Sum-rule bounds on the polarizability of cyanoacetylene

Cyanoacetylene, HCCCN, is linear, in the order H–C–C′–C″–N along z. It has C–H = 1.08 Å, C–C′ = 1.21 Å, C′–C″ = 1.38 Å and C″–N = 1.16 Å. Ĥ is the Coulomb Hamiltonian of 10 electrons (16 more are frozen) in 10 orbitals: 9σ² 1π⁴ 2π⁴ of Hartree–Fock (RHF) in aug-cc-pVDZ, and the 5 virtual combinations spanning their coupled response to an electric field along z. Its rounded integrals define a finite-basis problem, not the continuum one. Energies are in Eh, with totals counted from E(RHF) = −168.566 Eh. The Fock levels are 9σ −0.591 (92% on N), 1π −0.547 (39% on C″), 2π −0.428 (37% on C), v₁ 0.084, v₂ 0.327 and v₃ 0.399. Percentages are uncertified weights of orbitals on atoms and, below, of vectors in excitations i → a of the RHF determinant (only the largest are listed).

ψ is the lowest of 5068 ¹A₁ states (in C₂v). An excited state n, at ω above it, has strength s = |⟨n|Z|ψ⟩|², where Z sums the electrons' coordinates. Bound α_zz = 2Σs/ω in atomic units, from the sums m_k = Σsωᵏ, which are expectation values in ψ, and a sharp floor under ω. Bounds are rounded outwards. Widths are taken from the printed bounds; other table entries, intermediate steps and diagnostics use unrounded values.

Z takes ψ into 5067 excited ¹A₁ states, as 79% 2π → v₁ and 8.1% 9σ → v₃. The lowest (94% 2π → v₁) has ω ≥ Δ = 0.248. Both ψ and Δ come from an untimed diagonalization, and are then verified. The sums are m₀ = 11.8805, m₁ = 4.92904, m₂ = 2.25909 and m₃ = 1.30646. Putting every ω at Δ gives Unsöld's α_zz ≤ 2m₀/Δ = 23.761/0.248 ≈ 95.9. The mean is a₁ = m₁/m₀ = 0.41488, so by convexity α_zz ≥ 23.761/0.41488 ≈ 57.2. With the variance b₁² = m₂/m₀ − a₁² ≈ 0.01802, the worst case is a 2×2 matrix with elements a₁, b₁ and a* that has one level at Δ. That needs a* = 0.248 + 0.01802/(0.41488 − 0.248) ≈ 0.3560, so α_zz ≤ 23.761/(0.41488 − 0.01802/0.3560) ≈ 65.3. From m₃ the true element is a₂ ≈ 1.309, and 23.761/(0.41488 − 0.01802/1.309) ≈ 59.2 is a lower bound again. In general the sums through m_2k fix k Lanczos steps, and α_zz = 2m₀/(a₁ − b₁²/(a₂ − b₂²/…)). As the derivatives of 1/ω alternate in sign, this is too low when cut off after a_k (Gauss), and too high when closed by the a* that puts a pole at Δ (Radau):
k | a_k | b_k | a* | α_zz ≥ | ≤ | width/middle
1 | 0.4149 | 0.1342 | 0.3560 | 57.2 | 65.3 | 13%
2 | 1.309 | 0.4623 | 0.4722 | 59.2 | 60.4 | 2.0%
3 | 1.531 | 0.7259 | 0.7457 | 59.48 | 59.75 | 0.45%
4 | 2.041 | 0.7822 | 0.7202 | 59.537 | 59.598 | 0.10%
5 | 2.554 | 1.068 | 0.8704 | 59.546 | 59.562 | 0.027%

The 5 steps take 170 ms. At k = 2, Gauss puts the rounded strengths 11.63 at 0.395 and 0.25 at 1.329, and Radau 1.30 at 0.248, 10.43 at 0.420 and 0.14 at 1.528. The uncertified spectrum's main lines are 11.0 at 0.386 (91% 2π → v₁), 0.191 at 0.589 (78% 2π → v₂) and 0.356 at 0.684 (66% 9σ → v₃). Radau's pole at Δ gives 17% of its bound, but that level is dark. The upper side has 71% of the unrounded slack. The oscillator strengths sum to 2m₁ = 9.86, against 10 active electrons.

For comparison, coupled Hartree–Fock with all electrons and all of aug-cc-pVDZ gives α_zz = 67.8 (uncertified). At a frequency ν < 0.248, 2/ω becomes 1/(ω − ν) + 1/(ω + ν). At k = 5, the ν² coefficient of α_zz lies in [389.0, 390.9], and α_zz(ν) in:
ν | k = 1 | k = 2 | k = 5
0.074 | [59.1, 69.5] | [61.3, 63.0] | [61.757, 61.785]
0.15 | [65.8, 89.5] | [69.1, 73.7] | [69.83, 69.97]
0.22 | [79.6, 210.2] | [85.6, 117.9] | [87.3, 88.7]